24 electrons in a two-dimensional parabolic dot

N = 24 electrons have H = Σ½(pᵢ² + rᵢ²) + ΣV(rᵢⱼ) on ℝ², in oscillator units, with V = 10/r for each of 276 pair distances r. The ratio of the oscillator length to the effective Bohr radius is thus 10. E is the ground-state energy.

Bounds are rounded outwards (lower ones down, upper ones up), and the constants in the Onsager bound in the safe direction; a tiny safety margin can shift even round values. Gaps come from the printed numbers.

Filling shells gives 2 × 1 + 4 × 2 + 6 × 3 + 8 × 4 + 4 × 5 = 80 for V = 0, of which 79 is internal. Keeping fractions x of the internal kinetic energy and y of the trap leaves 79√(xy).

Tangent: convexity in r² gives 1/r ≥ 3/(2 × 6.3) − r²/(2 × 6.3³). Over 276 pairs that uses 24 × 10/6.3³ = 0.95982 of the trap, so E ≥ 1 + 79√0.04018 + 4140/6.3, at least 673.97.

Pairs: give them 0.9 of the kinetic energy and 0.99 of the trap, as 1.8p²/24 + 0.99r²/48 + 10/r each. Its levels are certified to be at least 2.4736 if even and 2.4756 if odd, and the Young diagram [2¹²] allows the most even pairs, (276 − 120)/2 = 78. So E ≥ 1 + 79√(0.1 × 0.01) + 78 × 2.4736 + 198 × 2.4756 ≥ 686.60. Giving them everything, as Hall and Post do, yields 687.48, which is better.

Onsager: centre a countercharge 24 on the centre of mass, ρ = 0, with surface density ∝ √(8.35² − ρ²). In the plane its potential is at least 18π(1 − ρ²/139.445)/8.35, and its self-energy is 172.8π/8.35. Spreading each electron on a sphere of radius 8.35/√72 costs at most √72/8.35. As field energy is positive, ΣV + 0.9713214 × ½Σρᵢ² ≥ 10 × (97.52105 − 24.38884) up to rounding, so E ≥ 1 + 79√0.0286786 + 731.32210, at least 745.70.

From above, average the C(10, 4) determinants of least quanta at internal frequency Ω. By relative quanta q, with 1/r in units of √(πΩ/2):
q | pairs | ⟨1/r⟩ | product
0 | 1581/64 | 1 | 24.703
1 | 715/8 | 1/2 | 44.688
2 | 463/16 | 1/2 | 14.469
3 | 567/8 | 3/8 | 26.578
4 | 555/32 | 3/8 | 6.504
5 | 261/8 | 5/16 | 10.195
6 | 91/16 | 5/16 | 1.777
7 | 49/8 | 35/128 | 1.675
8 | 21/64 | 35/128 | 0.090
The sum is 130.679, so the energy is 1 + 39.5(Ω + 1/Ω) + 1637.818√Ω, and Ω = 0.13 gives E ≤ 900.51.

Relative to the shift 900.51 − 80, the gaps are 28% for the tangent, 26% for pairs and 19% for Onsager, so 745.70 ≤ E ≤ 900.51.

For other N:
N | free | tangent point | tangent bound | radius | Onsager | Ω | upper
12 | 28 | 5 | 204.39 | 6.65 | 204.15 | 0.15 | 270.28
23 | 75 | 6.2 | 626.92 | 8.25 | 689.73 | 0.13 | 836.94
25 | 85 | 6.35 | 722.57 | 8.45 | 803.36 | 0.13 | 965.88
48 | 224 | 7.9 | 2179.03 | 10.5 | 2588.36 | 0.11 | 2943.80